A sum of squares for a Heisenberg magnet on a pentagon

Site i has spin sᵢ and spin vector Sᵢ (ħ = 1). Enclose the lowest eigenvalue E₀ of
  H = S₁·S₂ + 2S₁·S₅ + 2S₂·S₃ + S₃·S₄ + S₄·S₅, with all spins 1/2

Bounds are rounded outwards (lower ones down, upper ones up). Percentages come from the rounded numbers as printed.

The aim is to write the energy as a constant plus squares A†A, whose means cannot be negative. Write [i j] for 4Sᵢ·Sⱼ. For spins ½, [i j]² = 3 − 2[i j] and [i j][j k] + [j k][i j] = 2[i k]. H is unchanged by the site permutation (1 2)(3 5). Average the ground state over the group that this generates, and write ≃ between operators that then have equal means. Let K = 4H ≃ [1 2] + 4[1 5] + 2[3 4], and take
  A₁ = 11 + [1 2] − [1 4] + [1 5] + 2[2 3] + [3 4]
    A₁² = 145 + 20[1 2] − 24[1 4] + 20[1 5] + 36[2 3] + 20[3 4] + 2[2 4] + 2[2 5] + 2[1 3] + 2[1 2][3 4] − 2[4 5] − 4[1 4][2 3] + 4[1 5][2 3] + 2[1 5][3 4] ≃ 145 + 20[1 2] − 22[1 4] + 56[1 5] + 18[3 4] + 4[1 3] + 2[1 2][3 4] − 4[1 4][2 3] + 4[1 5][2 3] + 2[1 5][3 4]
  A₂ = 8 − [1 2] + 4[1 4] + 5[1 5] − [2 3] + 2[2 4] + 3[4 5]
    A₂² = 232 − 2[1 2] + 58[1 4] + 54[1 5] − 18[2 3] + 16[2 4] + 70[4 5] + 2[2 5] + 2[1 3] − 6[1 2][4 5] − 8[1 4][2 3] − 10[1 5][2 3] + 20[1 5][2 4] − 4[3 4] − 6[2 3][4 5] ≃ 232 − 2[1 2] + 74[1 4] + 36[1 5] + 66[3 4] + 4[1 3] − 6[1 2][3 4] + 12[1 4][2 3] − 10[1 5][2 3] − 6[1 5][3 4]
Let W = 3A₁² + A₂², and compare it with the energy term by term:
operator | coefficient in W | in 60K
[1 2] | 3·20 − 2 = 58 | 60
[1 5] | 3·56 + 36 = 204 | 240
[3 4] | 3·18 + 66 = 120 | 120
[1 4] | 3·(−22) + 74 = 8 | 0
[1 3] | 3·4 + 4 = 16 | 0
[1 2][3 4] | 3·2 − 6 = 0 | 0
[1 4][2 3] | 3·(−4) + 12 = 0 | 0
[1 5][2 3] | 3·4 − 10 = 2 | 0
[1 5][3 4] | 3·2 − 6 = 0 | 0
1 | 3·145 + 232 = 667 | 0
So 60K ≃ W − 667 + 2[1 2] + 36[1 5] − 8[1 4] − 16[1 3] − 2[1 5][2 3]. As ⟨W⟩ ≥ 0 and each bracket is −3 or 1, 4E₀ ≥ (−667 − 6 − 108 − 8 − 16 − 18)/60 = −823/60 ≥ −13.7167.

For an upper bound, take 3a − b + c, where a = (1,5)(2,3), b = (1,5)(3,4), c = (2,3)(4,5) are products of singlets (↑↓ − ↓↑)/√2, with the free spin up. Between two of them, Sᵢ·Sⱼ is −3/4 or 3/4 times the overlap if their bonds link i to j in an odd or even number of steps, and otherwise 0. So
  ⟨a|H|a⟩ = (3/4)(−2 − 2) = −3
  ⟨a|b⟩ = −1/2, ⟨a|H|b⟩ = (−3/8)(−2 − 2 − 1) = 15/8
  ⟨a|c⟩ = 1/2, ⟨a|H|c⟩ = (3/8)(−2 − 2 − 1) = −15/8
  ⟨b|H|b⟩ = (3/4)(−2 − 1) = −9/4
  ⟨b|c⟩ = −1/4, ⟨b|H|c⟩ = (−3/16)(1 − 2 − 2 − 1 − 1) = 15/16
  ⟨c|H|c⟩ = (3/4)(−2 − 1) = −9/4
and ⟨H⟩ = [9·(−3) − 6·(15/8) + 6·(−15/8) − 9/4 − 2·(15/16) − 9/4]/[9 − 6·(−1/2) + 6·(1/2) + 1 − 2·(−1/4) + 1] = −447/140 ≤ −3.1928.

Hence −3.4292 ≤ E₀ ≤ −3.1928, a gap of 7.4% of the trial energy's depth below the spectrum's mean (at 0). Numerically (uncertified) E₀ ≈ −3.2190, so the lower bound has 89% of the slack.